Temple's inequality by Wick ordering in two dimensions

(a) A particle in two dimensions has H = −∇² + V with V = x⁴/4 + 2x²y² + x² + y² (ħ²/2m = 1). E₀ is its lowest energy. Enclose E₀ from the mean and variance of H in a Gaussian.
(b) As in (a), with V = 2x⁴ + 2x²y² + x² + y².

Bounds are rounded outwards (lower ones down, upper ones up), and energy variances are rounded up. Gaps and percentages come from the rounded numbers as printed.

(a) The ground state is unchanged by every reversal of coordinates that keeps V; let E₁ be the next such level. With V₀ = x² + y²,
  V − V₀ = x⁴/4 + 2x²y²
V₀'s first such excited state is the one that grows as x² times its Gaussian, at 1 + 1 + 2 + 2 = 6, so E₁ ≥ 6 = ρ. If E₁ ≥ ρ, then (H − E₀)(H − ρ) ≥ 0, so a state of mean energy η < ρ and variance σ² gives Temple's bounds η − σ²/(ρ − η) ≤ E₀ ≤ η.

If a Gaussian φ² gives x the variance α, the Wick powers :x²: = x² − α, :x³: = x³ − 3αx and :x⁴: = x⁴ − 6αx² + 3α² are orthogonal, with ⟨(:xⁿ:)²⟩ = n!αⁿ. Mixed powers are their products. In them, the constant term of Hφ/φ is η and the rest gives σ².

Take φ = e^(−x² − y²/2), with variances (1/4, 1/2). Then
  Hφ/φ = x⁴/4 + 2x²y² − 3x² + 3
    = (1/4):x⁴: + 2:x²y²: − (13/8):x²: + (1/2):y²: + 163/64
  σ² = (1/4)²(3/32) + 2²(1/16) + (13/8)²(1/8) + (1/2)²(1/2) ≤ 0.711
with 46% of that from :x²:. So η = 163/64 and E₀ ≥ 163/64 − 0.711/(6 − 163/64) > 2.340.

Take φ = e^(−3x²/4 − 3y²/4), with variances (1/3, 1/3). Then
  Hφ/φ = x⁴/4 + 2x²y² − 5x²/4 − 5y²/4 + 3
    = (1/4):x⁴: + 2:x²y²: − (1/12):x²: − (7/12):y²: + 89/36
  σ² = (1/4)²(8/27) + 2²(4/81) + (1/12)²(2/9) + (7/12)²(2/9) ≤ 0.294
with 67% of that from :x²y²:. So η = 89/36 and E₀ ≥ 89/36 − 0.294/(6 − 89/36) > 2.388.

So 2.388 ≤ E₀ ≤ 2.473, a gap of 3.5% of the zero-point energy. Numerically (uncertified) E₀ ≈ 2.4377. On the same scale the lower bounds 2.340 and 2.388 miss it by 4.0% and 2.0%, and the upper bounds 2.547 and 2.473 by 4.5% and 1.4%.

(b) With V₀ = x² + y²,
  V − V₀ = 2x⁴ + 2x²y²
V₀'s first such excited state is the one that grows as x² times its Gaussian, at 1 + 1 + 2 + 2 = 6, so E₁ ≥ 6 = ρ.

Take φ = e^(−x² − y²/2), with variances (1/4, 1/2). Then
  Hφ/φ = 2x⁴ + 2x²y² − 3x² + 3
    = 2:x⁴: + 2:x²y²: + :x²: + (1/2):y²: + 23/8
  σ² = 2²(3/32) + 2²(1/16) + (1/8) + (1/2)²(1/2) ≤ 0.875
with 43% of that from :x⁴:. So η = 23/8 and E₀ ≥ 23/8 − 0.875/(6 − 23/8) = 519/200 = 2.595.

Take φ = e^(−7x²/6 − 2y²/3), with variances (3/14, 3/8). Then
  Hφ/φ = 2x⁴ + 2x²y² − 40x²/9 − 7y²/9 + 11/3
    = 2:x⁴: + 2:x²y²: − (283/252):x²: − (22/63):y²: + 1681/588
  σ² = 2²(243/4802) + 2²(81/3136) + (283/252)²(9/98) + (22/63)²(9/32) ≤ 0.456
with 44% of that from :x⁴:. So η = 1681/588 and E₀ ≥ 1681/588 − 0.456/(6 − 1681/588) > 2.713.

So 2.713 ≤ E₀ ≤ 2.859, a gap of 5.2% of the zero-point energy. Numerically (uncertified) E₀ ≈ 2.8213. On the same scale the lower bounds 2.595 and 2.713 miss it by 8.0% and 3.8%, and the upper bounds 2.875 and 2.859 by 1.9% and 1.3%.